Exact dimer ground states of a spin-½ chain with two dimers per cell

Each cell n ∈ ℤ has spins aₙ, bₙ, cₙ and dₙ of length ½ (ħ = 1), in that order. With Tₙ = aₙ + bₙ and Uₙ = cₙ + dₙ,

H = D + λV, D = Σₙ [0.5 Tₙ² + 0.5 Uₙ²], V = Σₙ [dₙ·Tₙ + 2 aₙ·Uₙ + bₙ·Uₙ + 2 aₙ₊₁·Uₙ].

Singlets on these dimers have energy 0. Bracket the range −λ₋ ≤ λ ≤ λ₊ in which no state is lower.

Bounds are rounded outwards (lower ones down, upper ones up). Percentages come from the printed bounds.

If C is a spin, or a sum of spins, outside a dimer of total spin T, and has length at most ℓ, then −r T²/2 ≤ C·T ≤ ℓ T²/2, with r = 1 for ℓ = ½ and ℓ + 1 otherwise, the triplet being the worst case. H ≥ 0 as long as each dimer's term in D pays for its terms in λV.

For λ > 0, the terms of V, grouped by dimer, obey dₙ·Tₙ ≥ −Tₙ²/2 and (aₙ + bₙ + aₙ₊₁)·Uₙ + (aₙ + aₙ₊₁)·Uₙ ≥ −(5/2 + 2) Uₙ²/2, so λ₊ ≥ 2/9. H is also the sum of the translates of

0.5 T₂² + 0.125 U₁² + 0.375 U₂² + λ[d₂·T₂ + 2 a₂·U₂ + b₂·U₂ + 1.25 a₂·U₁ + 0.75 a₃·U₂],

which on c₁…a₃ first turns negative at |λ| = 0.4103 for total spin ½, 0.4481 for 3/2 and 0.7385 for 5/2 (and no sooner for any other), so λ₊ ≥ 0.41.

Any state with ⟨λV⟩ < 0 wins once |λ| > ⟨D⟩/|⟨V⟩|. Trial states that gained little or nothing are left out. As a product state that repeats every cell, couple a₁ with c₁ to a singlet, so that ⟨a₁·c₁⟩ = −3/4; likewise b₁ with d₁. Per cell this has ⟨D⟩ = 3/2 and ⟨V⟩ = −3, so λ₊ ≤ 1/2. The best state of a finite run, with singlets elsewhere, gives λ₊ ≤ 0.4382 on a₁…b₂ (total spin 0), 0.4357 on a₁…d₂ (0), 0.4318 on a₁…b₃ (0) and 0.4312 on a₁…d₃ (0). Matrix-product states of bond dimension χ give λ₊ ≤ 1.4505/3.3711 ≤ 0.4303 (χ = 8) and 1.4758/3.4394 ≤ 0.4291 (χ = 16). Sharing each term among its copies in a cluster, equally or optimally, gives these lower bounds on λ₊:

best cluster tried of each length | equal shares | optimized | short of 0.4291 by | time
a₁…a₂ | 0.372 | 0.372 | 13% | 0.03 s
c₁…d₂ | 0.3749 | 0.397 | 7.5% | 0.03 s
c₁…a₃ | 0.329 | 0.410 | 4.5% | 0.05 s
b₁…a₃ | 0.316 | 0.410 | 4.5% | 0.06 s
a₁…a₃ | 0.372 | 0.417 | 2.8% | 0.1 s
c₁…d₃ | 0.367 | 0.418 | 2.6% | 0.2 s
c₁…a₄ | 0.347 | 0.4216 | 1.7% | 0.8 s
b₁…a₄ | 0.342 | 0.4216 | 1.7% | 4 s

So 0.4216 ≤ λ₊ ≤ 0.4291. The lower bound comes from the row c₁…a₄, and the upper from the state with χ = 16, by separate certificates that are not printed.

For λ < 0, the terms of −V, grouped by dimer, obey −dₙ·Tₙ ≥ −(1/2) Tₙ²/2 and −(aₙ + bₙ + aₙ₊₁)·Uₙ − (aₙ + aₙ₊₁)·Uₙ ≥ −(3/2 + 1) Uₙ²/2, so λ₋ ≥ 2/5. H is also the sum of the translates of

0.5 T₁² + 0.5 U₁² + λ[d₁·T₁ + 2 a₁·U₁ + b₁·U₁ + 2 a₂·U₁],

which on a₁…a₂ first turns negative at |λ| = 5.3723 for total spin ½, 0.8469 for 3/2 and 2/3 for 5/2, so λ₋ ≥ 2/3.

As a product state that repeats every cell, point a₁, b₁, c₁, d₁ up. Per cell this has ⟨D⟩ = 2 and ⟨V⟩ = 3, so λ₋ ≤ 2/3. So λ₋ = 2/3 exactly.